Frustration among twelve commuting Pauli strings on six qubits

Each site has a spin ½ with Pauli matrices X, Y, Z, and a string is a product of these. Using the relations among its commuting terms, find the lowest eigenvalue E₀ of
  (a) H = −Z₁X₂ + Z₅Z₆ − Z₁X₃Z₄ + X₂X₃Z₄ − Z₃X₄Z₅ − Z₄Y₅X₆ − Z₄X₅Y₆ − X₁Z₂X₄Z₅ − X₁Z₂X₄Z₆ − Z₁Y₃Y₄Z₅ + Z₁X₃Y₅X₆ + Z₁X₃X₅Y₆
  (b) H = −X₁X₂ + X₅Z₆ − 2Z₁Z₂X₃ − 3Y₁Y₂X₃ − X₁Z₃Z₄ − 3X₂Z₃Z₄ − 2X₃X₄Z₆ + Z₄Z₅X₆ − 3Z₄Y₅Y₆ − Z₁Z₂X₄X₅ − 3Y₁Y₂X₄Z₆ + 2X₃Y₄Z₅Y₆
  (c) H = 3Y₁Z₂ − 3Z₅X₆ + 3X₁Y₂X₃ − Y₁Z₃Z₄ − 2X₃Y₄X₆ + 3Z₄Y₅Z₆ − Z₄X₅Y₆ − 2Z₁X₂Y₄Z₅ + 3Y₁Y₃X₄Z₅ − Y₁Y₃X₄X₆ − Y₁Z₃Y₅Z₆ + Z₂Z₃X₅Y₆
  (d) H = −Z₁X₂ − Z₅Y₆ + Y₁Y₂X₃ − X₁Z₂X₃ − X₁Y₂Y₃Z₄ − Y₁Y₂Y₄Y₆ + Z₁Y₃X₄Z₅ − Z₁Y₃X₄Y₆ − X₂Y₃X₄Z₅ + X₂Y₃X₄Y₆ − X₂Z₃Y₅X₆ + X₃X₄X₅X₆

(a) Give each string the sign that H favours: g₁ = Z₁X₂, g₂ = −Z₅Z₆, g₃ = Z₁X₃Z₄, g₄ = −X₂X₃Z₄, g₅ = Z₃X₄Z₅, g₆ = Z₄Y₅X₆, g₇ = Z₄X₅Y₆, g₈ = X₁Z₂X₄Z₅, g₉ = X₁Z₂X₄Z₆, g₁₀ = Z₁Y₃Y₄Z₅, g₁₁ = −Z₁X₃Y₅X₆, g₁₂ = −Z₁X₃X₅Y₆. With the projectors uₖ = (1 − gₖ)/2,
  H = −12 + 2u₁ + 2u₂ + 2u₃ + 2u₄ + 2u₅ + 2u₆ + 2u₇ + 2u₈ + 2u₉ + 2u₁₀ + 2u₁₁ + 2u₁₂.

Where a product is −1, at least one factor is −1. Among the frustrated products are
  g₂g₈g₉ = (−X₁Z₂X₄Z₆)(X₁Z₂X₄Z₆) = −1, so u₂ + u₈ + u₉ ≥ 1
  g₃g₆g₁₁ = (Z₁X₃Y₅X₆)(−Z₁X₃Y₅X₆) = −1, so u₃ + u₆ + u₁₁ ≥ 1
  g₅g₇g₁₀g₁₂ = (Z₃Y₄Y₅Y₆)(Z₁Y₃Y₄Z₅)(−Z₁X₃X₅Y₆) = (Z₁X₃X₅Y₆)(−Z₁X₃X₅Y₆) = −1, so u₅ + u₇ + u₁₀ + u₁₂ ≥ 1
With weights 2, 2 and 2 they add up to 2u₂ + 2u₃ + 2u₅ + 2u₆ + 2u₇ + 2u₈ + 2u₉ + 2u₁₀ + 2u₁₁ + 2u₁₂ ≥ 6. No coefficient exceeds H's, so E₀ ≥ −12 + 6 = −6.

The strings g₁, g₂, g₃, g₅, g₆ and g₈ are independent, so some state has g₁ = g₅ = g₆ = g₈ = 1, g₂ = g₃ = −1. In it
  g₄ = −g₁g₃ = 1
  g₇ = −g₂g₆ = 1
  g₉ = −g₂g₈ = 1
  g₁₀ = g₃g₅ = −1
  g₁₁ = −g₃g₆ = 1
  g₁₂ = g₂g₃g₆ = 1
It pays for g₂, g₃ and g₁₀, and has energy −12 + 2 + 2 + 2 = −6. The bounds meet, so E₀ = −6.

(b) Let g₁ = X₁X₂, g₂ = −X₅Z₆, g₃ = Z₁Z₂X₃, g₄ = Y₁Y₂X₃, g₅ = X₁Z₃Z₄, g₆ = X₂Z₃Z₄, g₇ = X₃X₄Z₆, g₈ = −Z₄Z₅X₆, g₉ = Z₄Y₅Y₆, g₁₀ = Z₁Z₂X₄X₅, g₁₁ = Y₁Y₂X₄Z₆, g₁₂ = −X₃Y₄Z₅Y₆. Then
  H = −23 + 2u₁ + 2u₂ + 4u₃ + 6u₄ + 2u₅ + 6u₆ + 4u₇ + 2u₈ + 6u₉ + 2u₁₀ + 6u₁₁ + 4u₁₂.

Among the frustrated products are
  g₁g₃g₄ = (−Y₁Y₂X₃)(Y₁Y₂X₃) = −1, so u₁ + u₃ + u₄ ≥ 1
  g₃g₄g₅g₆ = (−X₁X₂)(X₁Z₃Z₄)(X₂Z₃Z₄) = (−X₂Z₃Z₄)(X₂Z₃Z₄) = −1, so u₃ + u₄ + u₅ + u₆ ≥ 1
With weights 2 and 2 they add up to 2u₁ + 4u₃ + 4u₄ + 2u₅ + 2u₆ ≥ 4, so E₀ ≥ −23 + 4 = −19.

The strings g₁, g₂, g₃, g₅, g₇ and g₈ are independent, so some state has g₁ = g₂ = g₅ = g₇ = g₈ = 1, g₃ = −1. In it
  g₄ = −g₁g₃ = 1
  g₆ = g₁g₅ = 1
  g₉ = g₂g₈ = 1
  g₁₀ = −g₂g₃g₇ = 1
  g₁₁ = −g₁g₃g₇ = 1
  g₁₂ = g₇g₈ = 1
It pays for g₃, and has energy −23 + 4 = −19. The bounds meet, so E₀ = −19.

(c) Let g₁ = −Y₁Z₂, g₂ = Z₅X₆, g₃ = −X₁Y₂X₃, g₄ = Y₁Z₃Z₄, g₅ = X₃Y₄X₆, g₆ = −Z₄Y₅Z₆, g₇ = Z₄X₅Y₆, g₈ = Z₁X₂Y₄Z₅, g₉ = −Y₁Y₃X₄Z₅, g₁₀ = Y₁Y₃X₄X₆, g₁₁ = Y₁Z₃Y₅Z₆, g₁₂ = −Z₂Z₃X₅Y₆. Then
  H = −24 + 6u₁ + 6u₂ + 6u₃ + 2u₄ + 4u₅ + 6u₆ + 2u₇ + 4u₈ + 6u₉ + 2u₁₀ + 2u₁₁ + 2u₁₂.

Among the frustrated products are
  g₂g₉g₁₀ = (−Y₁Y₃X₄X₆)(Y₁Y₃X₄X₆) = −1, so u₂ + u₉ + u₁₀ ≥ 1
  g₄g₆g₁₁ = (−Y₁Z₃Y₅Z₆)(Y₁Z₃Y₅Z₆) = −1, so u₄ + u₆ + u₁₁ ≥ 1
  g₁g₂g₁₁g₁₂ = (−Y₁Z₂Z₅X₆)(Y₁Z₃Y₅Z₆)(−Z₂Z₃X₅Y₆) = (Z₂Z₃X₅Y₆)(−Z₂Z₃X₅Y₆) = −1, so u₁ + u₂ + u₁₁ + u₁₂ ≥ 1
  g₂g₄g₅g₉ = (Y₁Z₃Z₄Z₅X₆)(X₃Y₄X₆)(−Y₁Y₃X₄Z₅) = (Y₁Y₃X₄Z₅)(−Y₁Y₃X₄Z₅) = −1, so u₂ + u₄ + u₅ + u₉ ≥ 1
  g₁g₂g₃g₅g₈ = (−Y₁Z₂Z₅X₆)(−X₁Y₂X₃)(X₃Y₄X₆)(Z₁X₂Y₄Z₅) = (−Z₁X₂X₃Z₅X₆)(X₃Y₄X₆)(Z₁X₂Y₄Z₅) = (−Z₁X₂Y₄Z₅)(Z₁X₂Y₄Z₅) = −1, so u₁ + u₂ + u₃ + u₅ + u₈ ≥ 1
  g₁g₅g₆g₉g₁₂ = (−Y₁Z₂X₃Y₄X₆)(−Z₄Y₅Z₆)(−Y₁Y₃X₄Z₅)(−Z₂Z₃X₅Y₆) = (Y₁Z₂X₃X₄Y₅Y₆)(−Y₁Y₃X₄Z₅)(−Z₂Z₃X₅Y₆) = (Z₂Z₃X₅Y₆)(−Z₂Z₃X₅Y₆) = −1, so u₁ + u₅ + u₆ + u₉ + u₁₂ ≥ 1
With weights 2, 1, 1, 1, 2 and 1 they add up to 4u₁ + 6u₂ + 2u₃ + 2u₄ + 4u₅ + 2u₆ + 2u₈ + 4u₉ + 2u₁₀ + 2u₁₁ + 2u₁₂ ≥ 8, so E₀ ≥ −24 + 8 = −16.

The strings g₁, g₂, g₃, g₄, g₅ and g₆ are independent, so some state has g₁ = g₂ = g₃ = g₄ = g₆ = 1, g₅ = −1. In it
  g₇ = g₂g₆ = 1
  g₈ = −g₁g₂g₃g₅ = 1
  g₉ = −g₂g₄g₅ = 1
  g₁₀ = g₄g₅ = −1
  g₁₁ = −g₄g₆ = −1
  g₁₂ = g₁g₂g₄g₆ = 1
It pays for g₅, g₁₀ and g₁₁, and has energy −24 + 4 + 2 + 2 = −16. The bounds meet, so E₀ = −16.

(d) Let g₁ = Z₁X₂, g₂ = Z₅Y₆, g₃ = −Y₁Y₂X₃, g₄ = X₁Z₂X₃, g₅ = X₁Y₂Y₃Z₄, g₆ = Y₁Y₂Y₄Y₆, g₇ = −Z₁Y₃X₄Z₅, g₈ = Z₁Y₃X₄Y₆, g₉ = X₂Y₃X₄Z₅, g₁₀ = −X₂Y₃X₄Y₆, g₁₁ = X₂Z₃Y₅X₆, g₁₂ = −X₃X₄X₅X₆. Then
  H = −12 + 2u₁ + 2u₂ + 2u₃ + 2u₄ + 2u₅ + 2u₆ + 2u₇ + 2u₈ + 2u₉ + 2u₁₀ + 2u₁₁ + 2u₁₂.

Among the frustrated products are
  g₁g₃g₄ = (−X₁Z₂X₃)(X₁Z₂X₃) = −1, so u₁ + u₃ + u₄ ≥ 1
  g₂g₇g₈ = (−Z₁Y₃X₄Y₆)(Z₁Y₃X₄Y₆) = −1, so u₂ + u₇ + u₈ ≥ 1
  g₉g₁₁g₁₂ = (X₃X₄X₅X₆)(−X₃X₄X₅X₆) = −1, so u₉ + u₁₁ + u₁₂ ≥ 1
With weights 2, 2 and 2 they add up to 2u₁ + 2u₂ + 2u₃ + 2u₄ + 2u₇ + 2u₈ + 2u₉ + 2u₁₁ + 2u₁₂ ≥ 6, so E₀ ≥ −12 + 6 = −6.

The strings g₁, g₂, g₃, g₅, g₆ and g₁₁ are independent, so some state has g₁ = −1, g₂ = g₃ = g₅ = g₆ = g₁₁ = 1. In it
  g₄ = −g₁g₃ = 1
  g₇ = −g₂g₅g₆ = −1
  g₈ = g₅g₆ = 1
  g₉ = g₁g₂g₅g₆ = −1
  g₁₀ = −g₁g₅g₆ = 1
  g₁₂ = −g₁g₂g₅g₆g₁₁ = 1
It pays for g₁, g₇ and g₉, and has energy −12 + 2 + 2 + 2 = −6. The bounds meet, so E₀ = −6.